Bounds along a uniform stretch of BHe⁵⁺

Two electrons move in the continuum around fixed nuclei: B and He are a distance R apart. In atomic units Ĥ = h₁ + h₂ + 1/r₁₂ + 10/R, with h = −∇²/2 − 5/r_B − 2/r_He, and the last term of Ĥ is the Coulomb energy among the centres. The point group is C∞v, of whose rotations about the z axis only multiples of 45° are used to sort the states. Enclose the lowest singlet and triplet at R = 0.25, 0.5, 0.8, 1.25, 2 and 2.5, and the two-electron levels between those sizes.

Bounds are rounded outwards (lower ones down, upper ones up), with a²L rounded down and the tangents' coefficients up. Gaps come from the printed numbers.

Certified lower bounds on the lowest few levels of h are:

R | 1σ | 2σ | 1π | 3σ
0.25 | −19.673 | −6.593 | −5.918 | −5.464
0.5 | −16.618 | −7.221 | −5.527 | −4.930
0.8 | −15.045 | −7.050 | −5.079 | −4.539
1.25 | −14.113 | −6.115 | −4.575 | −4.196
2 | −13.506 | −4.852 | −4.089 | −3.889
2.5 | −13.308 | −4.325 | −3.906 | −3.782

The electrons' repulsion is positive, so filling those levels gives a lower bound, called bare. Bazley's bound restores part of the repulsion, by the Cauchy–Schwarz inequality 1/r₁₂ ≥ (Q r₁₂ Q)⁻¹ on a set Q of orbital pairs. Correlated Gaussians give the upper bound. If that lies below Bazley's bound ρ on the next level of the same symmetry (or a later one, if several are treated together), their residual, weighted by the inverse kinetic energy, gives a third lower bound (Temple and Lehmann). The lowest singlet has no node and so is totally symmetric, while for other spins the lower bounds are taken over every symmetry and Gaussians are tried in the likeliest. The leading configurations' weights are uncertified. These first tables omit the Coulomb energy among the centres, and give in brackets the gap to the upper bound as a share of the trial function's mean electron repulsion W.

R | lowest singlet found | W | bare | Bazley | ρ | best enclosure
0.25 | ¹Σ⁺ (1σ)² 99% | 3.246 | −39.346 | −36.164 (6.2%) | −24.489 | [−35.9638991, −35.9638876] (0.00035%)
0.5 | ¹Σ⁺ (1σ)² 99% | 2.847 | −33.236 | −30.428 (6.5%) | −22.061 | [−30.2440970, −30.2440857] (0.00040%)
0.8 | ¹Σ⁺ (1σ)² 98% | 2.783 | −30.090 | −27.335 (6.8%) | −20.667 | [−27.1464552, −27.1464141] (0.0015%)
1.25 | ¹Σ⁺ (1σ)² 98% | 2.806 | −28.226 | −25.470 (7.8%) | −19.211 | [−25.2513006, −25.2512795] (0.00075%)
2 | ¹Σ⁺ (1σ)² 98% | 2.814 | −27.012 | −24.251 (7.7%) | −17.645 | [−24.03361285, −24.03360394] (0.00032%)
2.5 | ¹Σ⁺ (1σ)² 98% | 2.814 | −26.616 | −23.837 (7.3%) | −17.006 | [−23.6320511, −23.6320155] (0.0013%)

R | lowest triplet found | W | bare | Bazley | ρ | best enclosure
0.25 | ³Σ⁺ 1σ 2σ 98% | 1.450 | −26.266 | −24.765 (1.2%) | −24.014 | [−24.74905, −24.74755] (0.10%)
0.5 | ³Σ⁺ 1σ 2σ 99% | 1.385 | −23.839 | −22.427 (1.3%) | −20.508 | [−22.408824, −22.408503] (0.023%)
0.8 | ³Σ⁺ 1σ 2σ 99% | 1.174 | −22.095 | −20.898 (0.90%) | −18.576 | [−20.887631, −20.887471] (0.014%)
1.25 | ³Σ⁺ 1σ 2σ 99% | 0.905 | −20.228 | −19.295 (1.3%) | −17.326 | [−19.283105, −19.282980] (0.014%)
2 | ³Σ⁺ 1σ 2σ 94%, 1σ 4σ 5% | 0.630 | −18.358 | −17.669 (1.4%) | −16.537 | [−17.660747, −17.660474] (0.043%)
2.5 | ³Σ⁺ 1σ 2σ 80%, 1σ 3σ 19% | 0.506 | −17.633 | −17.020 (2.1%) | −16.327 | [−17.009662, −17.009268] (0.078%)

R | triplet − singlet with Bazley's bounds | with the best
0.25 | [11.1988876, 11.41645] | [11.2148376, 11.2163491]
0.5 | [7.8170857, 8.019497] | [7.8352617, 7.8355940]
0.8 | [6.2484141, 6.447529] | [6.2587831, 6.2589842]
1.25 | [5.9562795, 6.187020] | [5.9681745, 5.9683206]
2 | [6.36460394, 6.590526] | [6.37285694, 6.37313885]
2.5 | [6.6120155, 6.827732] | [6.6223535, 6.6227831]

Scaling lengths by R turns R²Ĥ into a kinetic energy plus R times a fixed potential, so for the total energy R²E is concave. At each size a, adding the centres' unrounded energy gives totals L ≤ E ≤ U. Chords of a²L bound R²E from below, and the trial function, of kinetic energy T, gives the tangent a²T + a(U − T)R from above. U is raised by 0.0001, which covers the rounding of T for R ≥ a/2.

a | singlet [L, U] | T | a²L | tangent | halfway to the next size
0.25 | [4.0361, 4.0363] | 27.8854 | 0.2522 | 1.7429 − 5.9622R | E(0.375) ∈ [−8.3, −3.6]
0.5 | [−10.2441, −10.2439] | 22.5507 | −2.5611 | 5.6377 − 16.3973R | E(0.65) ∈ [−14.2, −11.8]
0.8 | [−14.6465, −14.6463] | 21.7969 | −9.3738 | 13.9501 − 29.1545R | E(1.025) ∈ [−17.3, −15.1]
1.25 | [−17.2514, −17.2511] | 21.9617 | −26.9554 | 34.3152 − 49.0160R | E(1.625) ∈ [−19.6, −17.1]
2 | [−19.0337, −19.0335] | 22.0226 | −76.1348 | 88.0904 − 82.1122R | E(2.25) ∈ [−19.64, −19.09]
2.5 | [−19.6321, −19.6319] | 22.0277 | −122.7007 | 137.6732 − 104.1490R | —

a | triplet [L, U] | T | a²L | tangent | halfway to the next size
0.25 | [15.2509, 15.2526] | 21.1627 | 0.9531 | 1.3227 − 1.4775R | E(0.375) ∈ [1.2, 5.4]
0.5 | [−2.4089, −2.4084] | 19.2759 | −0.6023 | 4.8190 − 10.8421R | E(0.65) ∈ [−7.1, −5.3]
0.8 | [−8.3877, −8.3873] | 17.4495 | −5.3682 | 11.1677 − 20.6694R | E(1.025) ∈ [−11.0, −9.5]
1.25 | [−11.2832, −11.2828] | 15.6323 | −17.6300 | 24.4255 − 33.6438R | E(1.625) ∈ [−13.0, −11.4]
2 | [−12.6608, −12.6603] | 14.5240 | −50.6432 | 58.0960 − 54.3686R | E(2.25) ∈ [−13.04, −12.68]
2.5 | [−13.0097, −13.0091] | 14.3273 | −81.3107 | 89.5457 − 68.3410R | —